Testing the correlations of four spins 1/2

Let Cᵢⱼ = 4⟨Sᵢ·Sⱼ⟩, with ħ = 1. Does any state have these values?
  (a) C₁₂ = 0.4, C₁₃ = −1.6, C₁₄ = −1.3, C₂₃ = −1.4, C₂₄ = −1.4, C₃₄ = −0.2
  (b) C₁₂ = −1, C₁₃ = −1.4, C₁₄ = −0.2, C₂₃ = −0.2, C₂₄ = −0.6, C₃₄ = −1
  (c) C₁₂ = −2.2, C₁₃ = −0.4, C₁₄ = 0.4, C₂₃ = 0.4, C₂₄ = −0.4, C₃₄ = −2.2
  (d) C₁₂ = −1.5, C₁₃ = −1.2, C₁₄ = 0.3, C₂₃ = 0.3, C₂₄ = −0.6, C₃₄ = −1.5

(a) Each lies in a pair's range, [−3, 1]. The total spin S of a group fixes Σ Sᵢ·Sⱼ over its pairs at [S(S+1) − Σ s(s+1)]/2, and two groups with largest spins a ≥ b have a scalar product of at least −b(a + 1). So sums of C have floors, which the tables test on each group of sites.

For three sites, the sum over all pairs is at least 4·(3/4 − 3·(3/4))/2, at S = 1/2. The sum from each site in turn to the rest, such as C₁₂ + C₁₃, is at least 4·(−1/2)·2.
sites | all pairs ≥ −3 | each site with the rest ≥ −4
1 2 3 | −2.6 | −1.2, −1, −3
1 2 4 | −2.3 | −0.9, −1, −2.7
1 3 4 | −3.1 | −2.9, −1.8, −1.5
2 3 4 | −3 | −2.8, −1.6, −1.6

So no state has them: C₁₃ + C₁₄ + C₃₄ = −1.6 − 1.3 − 0.2 = −3.1 is 3.3% beyond its floor.

(b) Each lies in a pair's range, [−3, 1].

sites | all pairs ≥ −3 | each site with the rest ≥ −4
1 2 3 | −2.6 | −2.4, −1.2, −1.6
1 2 4 | −1.8 | −1.2, −1.6, −0.8
1 3 4 | −2.6 | −1.6, −2.4, −1.2
2 3 4 | −1.8 | −0.8, −1.2, −1.6

For four sites, the sum over all pairs is at least 4·(0 − 4·(3/4))/2, at S = 0. The sum from each site in turn to the rest, such as C₁₂ + C₁₃ + C₁₄, is at least 4·(−1/2)·(5/2). The three ways of splitting them into two pairs give sums such as C₁₃ + C₁₄ + C₂₃ + C₂₄, of at least 4·(−1)·2.
sites | all pairs ≥ −6 | each site with the rest ≥ −5 | two against two ≥ −8
1 2 3 4 | −4.4 | −2.6, −1.8, −2.6, −1.8 | −2.4, −2.4, −4

All pass, which alone proves nothing. They belong to the mixture of 40% (1,3)↑₂↓₄, 40% (1,2)(3,4) and 20% ↑₁↑₂↓₃↓₄, where (i,j) is a singlet and an arrow a fully polarized spin.

(c) Each lies in a pair's range, [−3, 1].

sites | all pairs ≥ −3 | each site with the rest ≥ −4
1 2 3 | −2.2 | −2.6, −1.8, 0
1 2 4 | −2.2 | −1.8, −2.6, 0
1 3 4 | −2.2 | 0, −2.6, −1.8
2 3 4 | −2.2 | 0, −1.8, −2.6

sites | all pairs ≥ −6 | each site with the rest ≥ −5 | two against two ≥ −8
1 2 3 4 | −4.4 | −2.2, −2.2, −2.2, −2.2 | 0, −3.6, −5.2

All pass. They belong to the mixture of 60% (1,2)(3,4) and 40% ↓₁↑₂↑₃↓₄.

(d) Each lies in a pair's range, [−3, 1].

sites | all pairs ≥ −3 | each site with the rest ≥ −4
1 2 3 | −2.4 | −2.7, −1.2, −0.9
1 2 4 | −1.8 | −1.2, −2.1, −0.3
1 3 4 | −2.4 | −0.9, −2.7, −1.2
2 3 4 | −1.8 | −0.3, −1.2, −2.1

sites | all pairs ≥ −6 | each site with the rest ≥ −5 | two against two ≥ −8
1 2 3 4 | −4.2 | −2.4, −1.8, −2.4, −1.8 | −1.2, −2.4, −4.8

All pass. They belong to the mixture of 40% (1,2)(3,4), 30% ↑₁↓₂↓₃↑₄ and 30% (1,3)↑₂↓₄.